Ground state of 5 particles with the Coulomb repulsion 1/r on a spherical cap

5 identical classical particles lie on the part z ≥ −1/2 of the sphere ρ² + z² = 1 (ρ is the distance from the z axis). Each of the 10 pairs adds v = 1/r, with r the straight-line distance. Enclose the lowest energy E₀ over all configurations.

Bounds are rounded outwards (lower ones down, upper ones up). Gaps come from the printed bounds.

The tangent in r² at r = 1.58 gives v ≥ 0.94936 − 0.12677r² (rounded outwards). All points lie in a ball of squared radius 1, so Σ_pairs r² ≤ 25, and E₀ ≥ 6.324. A regular 5-gon at ρ = 1 has the distances 1.176, 1.902. Unrounded, they give v = 0.8507, 0.5257, so E₀ ≤ 6.882.

The best of 600 numerical descents (point group D3h), with its particles grouped by place on the meridian, and with distances and energies from the unrounded positions:
particles | ρ | z | azimuths φ (°) | nearest r | Σv within
1 | 0.505 | 0.863 | 112 | 1.414 | 0
1 | 0.866 | 0.5 | 283 | 1.414 | 0
3 | 0.87 to 0.93 | −0.5 to −0.37 | 0 103 212 | 1.414 | 1.992
Pairs between rows add 0.707 (1 with 2), 1.862 (1 with 3), 1.914 (2 with 3). The total, verified and rounded up, gives E₀ ≤ 6.475.

Let K(x, x′) = Σ_m K_m(s, s′) cos m(φ − φ′), s being the place on the meridian. If each K_m is a positive semidefinite form in a few functions of s, then Σ_ij K, with i = j included, is a sum of squares. Subtracting it and sharing the one-body terms among the pairs gives E₀ ≥ 10 min [v − 2K(x, x′) + W(x) + W(x′)] with W = −K(x, x)/4. With functions adapted to the trial configuration above, a semidefinite program picks K at sampled positions, and the minimum is then bounded rigorously on small cells that cover all positions. Its dual, the relaxed optimum, is a pair distribution that no configuration need have. The table gives its (uncertified) particle count and mean z in zones cut midway between the rows above, omitting zones with under 0.01 and merging neighbours whose means nearly coincide. Gaps are relative to 5a|v′(a)| = 3.55, with a = 1.41 the median nearest distance.
functions for m = 0, 1, … | relaxed optimum | lower bound | gap | seconds
2 1 | 1.53 at 0.96, 0.01 at 0.36, 3.46 at −0.43 | 6.295 | 5.1% | 4.3
3 2 1 | 1.27 at 0.78, 0.71 at 0.45, 3.02 at −0.43 | 6.434 | 1.2% | 4.4
5 3 2 1 | 0.01 at 0.84, 2.23 at 0.63, 2.76 at −0.5 | 6.445 | 0.85% | 4.5
6 4 4 3 2 1 | 2.25 at 0.64, 2.75 at −0.5 | 6.450 | 0.70% | 5.0
8 6 6 5 4 3 2 2 1 | 0.09 at 0.87, 2.14 at 0.63, 2.77 at −0.49 | 6.453 | 0.62% | 5.3

Of the best kernel's gap of 0.022 (with shares from unrounded values), 47% is the trial's Σ_ij K, led by m = 1 (18%), m = 3 (10%), m = 2 (8%) and m = 0 (6%). Passing from sampled positions to whole cells loses under 1%, and the rest is pairs above the minimum.

The number n of particles with z > cos(π/4) ≈ 0.707 is 1 in the trial and 0.09 in the best kernel's relaxed optimum. Once n is fixed, pairs with two, one or no particles there can have separate minima. For n = 1 a new kernel gives 4 × 0.645409 + 6 × 0.645282 ≥ 6.453. One more kernel is made for n = 0 and one for n = 2 to 5 together (17 s in all), and each n takes the best bound from any kernel, the earlier ones included:
n | E, at least
0 to 1 | 6.453
2 | 6.457
3 | 6.469
4 to 5 | 6.476
Bounds above 6.475 rule out all but n = 0 to 3 for a ground state. In all, 6.453 ≤ E₀ ≤ 6.475, a gap of 0.62% against the tangent's 4.3%.